Free energy of the Ising antiferromagnet in a field on a three-dimensional net with coordination 5 and 8

The infinite net has sites A, B and C in each cell (x,y,z). The bonds are A–A(1,0,0), A–A(0,0,1), A–B, A–B(0,0,−1), A–C, A–C(−1,0,−1), B–B(0,0,1), B–C(0,−1,0), C–C(1,0,0) and their translates, where a bare letter means cell 0. Each site has a spin + or −, and δᵢⱼ is 1 for equal spins and 0 otherwise, while uᵢ is 1 for + and 0 for −. The Boltzmann weight has a factor (3/4)^δᵢⱼ for each bond and (4/3)^uᵢ for each site. Up to a shift of the energy's zero, that is H = −ΣJσᵢσⱼ − hΣσᵢ with βJ = −0.144 and βh = 0.144. Z sums these weights on a box of N sites with free boundaries. Bound p = lim (ln Z)/N, which is −βf per site.

Bounds are rounded outwards (lower ones down, upper ones up), and the gaps between them come from the printed numbers.

Give the states +, − independent probabilities (8/15, 7/15) on A; (6/11, 5/11) on B and C. By Gibbs–Bogoliubov, p is at least any state's entropy plus its mean log weight, here 0.68965 + 1.50965 ln(3/4) + 0.54141 ln(4/3), so p ≥ 0.4111.

Order the sites by z, then y, then x, then letter, and write the weight as a product of one factor W per site, which depends on that site and on a few earlier ones, its shield. Summing over the last site turns its W into a number R(shield), and so on backwards, so each site multiplies Z by between min R and max R. Moving a positive factor from some sites in one W to their translates in another leaves p unchanged, and can make R more even. Each site is numbered 0, and its shield 1, 2, … is the first k of its list, but always includes those before the semicolon, with which it interacts.
A: A(−1,0,0), B(0,0,−1), A(0,0,−1), C(−1,0,−1); C(−1,0,0), B(1,0,−1), C(0,−1,0), A(1,0,−1), C(0,0,−1), C(1,−1,0), B(−1,0,0), B(2,0,−1)
B: A, C(0,−1,0), B(0,0,−1); C(−1,0,0), B(−1,0,0), C(−2,0,0), A(−1,0,0), B(1,0,−1), C(1,−1,0), B(−2,0,0), A(1,0,−1), C(0,0,−1)
C: A, C(−1,0,0); B(0,1,−1), B(1,0,−1), A(1,0,−1), C(0,0,−1), C(1,−1,0), B(1,1,−1), B, A(0,1,−1), C(−1,1,−1), B(2,0,−1)

With nothing moved, only the sites that interact with site 0 matter.
A: W = (3/4)^(−u₀ + δ₀₁ + δ₀₂ + δ₀₃ + δ₀₄), so R(++++) = R(+−−−) = R(−+−−) = R(−−+−) = R(−−−+) = 27/64 + 1 = 91/64, R(−−−−) = 4/3 + 81/256 = 1267/768, and otherwise R = 21/16.
B: W = (3/4)^(−u₀ + δ₀₁ + δ₀₂ + δ₀₃), so R(++−) = R(+−+) = R(−++) = 2×3/4 = 3/2, R(−−−) = 4/3 + 27/64 = 337/192, and otherwise R = 25/16.
C: W = (3/4)^(−u₀ + δ₀₁ + δ₀₂), so R(++) = R(+−) = R(−+) = 3/4 + 1 = 7/4, R(−−) = 4/3 + 9/16 = 91/48.
Hence 21/16 × 3/2 × 7/4 ≤ e^(3p) ≤ 1267/768 × 337/192 × 91/48, and 0.412 ≤ p ≤ 0.568.

At k = 2, move factors from 2,3 of A to 0,1 of B; 3 of A to 0 of A; 4 of A to 0 of C; 3 of B to 0 of B; 2 of B to 0 of C and 2 of C to 0 of C.
A: W = (3/4)^(−u₀ + δ₀₁ + δ₀₂ + δ₀₃ + δ₀₄) · (11/12)^δ₂₃ · (16/17)^(u₀ − u₃ − u₄), so R(++++) = 1.446, R(+++−) = 1.246, R(++−+) = 1.359, R(++−−) = 1.268, R(+−++) = 1.444, R(+−+−) = R(−+−+) = 1.348, R(+−−+) = R(−++−) = 0.6875 + 0.5479 ≈ 1.235, R(+−−−) = 1.249, R(−+++) = 1.324, R(−+−−) = 1.363, R(−−++) = 1.432, R(−−+−) = 1 + 0.448 = 1.448, R(−−−+) = 1.328, R(−−−−) = 1.440.
B: W = (3/4)^(−u₀ + δ₀₁ + δ₀₂ + δ₀₃) · (12/11)^δ₀₁ · (20/21)^(u₀ − u₂ − u₃), so R(+++) = 0.644 + 1.103 = 1.747, R(++−) = R(+−+) = 0.818 + 0.788 = 1.606, R(+−−) = 1.03896 + 0.56250 ≈ 1.601, R(−++) = 0.788 + 0.902 = 1.690, R(−+−) = R(−−+) = 1 + 0.644 = 1.644, R(−−−) = 1.270 + 0.460 = 1.730.
C: W = (3/4)^(−u₀ + δ₀₁ + δ₀₂) · (16/17)^u₀ · (20/21)^u₀ · (23/24)^(u₀ − u₂), so R(++) = 0.6723 + 1.0435 ≈ 1.716, R(+−) = 0.859 + 0.750 = 1.609, R(−+) = 0.896 + 0.783 = 1.679, R(−−) = 1.145 + 0.563 = 1.708.
Hence, rounding outwards, 1.235 × 1.601 × 1.609 ≤ e^(3p) ≤ 1.449 × 1.747 × 1.716, and 0.385 ≤ p ≤ 0.490.

Next, arbitrary moved factors are optimized for each side separately, the lower one by a local search. The upper bound is then the Markov entropy decomposition, which replaces the entropy per site by that of a site given its shield. Gaps are relative to Δ = p − 0.4055, the gain over uniformly random states, which is 0.0353 at the midpoint of the best bounds.
k | shield states | p ≥ | p ≤ | gap/Δ | time
2 | 28 | 0.417 | 0.471 | 153% | 0.1 s
3 | 32 | 0.418 | 0.470 | 147% | 0.1 s
4 | 48 | 0.418 | 0.469 | 144% | 0.1 s
5 | 96 | 0.424 | 0.456 | 91% | 0.2 s
6 | 192 | 0.426 | 0.455 | 82% | 0.2 s
8 | 768 | 0.432 | 0.451 | 54% | 0.6 s
10 | 3,072 | 0.4368 | 0.4450 | 23% | 4 s
12 | 12,288 | 0.4377 | 0.4439 | 18% | 41 s

Adding C(−1,0,0) for A, B(−1,0,0) for B and A(1,0,−1) for C at k = 5 divides the gap by 1.6. The Bethe approximation, 0.4417, is not excluded by the bounds. At k = 6, the upper bound is 0.568 with nothing moved, 0.506 with one-site factors and 0.455 with pairs, as with all factors.

The local distribution that attains the k = 12 upper bound has, uncertified, ⟨δᵢⱼ⟩ = 0.422 and ⟨uᵢ⟩ = 0.536, against 0.503 and 0.541 in the product state. With the weight (4/3)^(uᵢ) changed to w^(uᵢ), the bounds on p are these.
w | product state ≥ | k = 6 ≥ | k = 6 ≤
11/10 | 0.309 | 0.325 | 0.354
6/5 | 0.354 | 0.370 | 0.399
5/4 | 0.376 | 0.392 | 0.421
4/3 | 0.411 | 0.426 | 0.455
3/2 | 0.475 | 0.490 | 0.519
5/3 | 0.534 | 0.549 | 0.578
5/2 | 0.776 | 0.790 | 0.816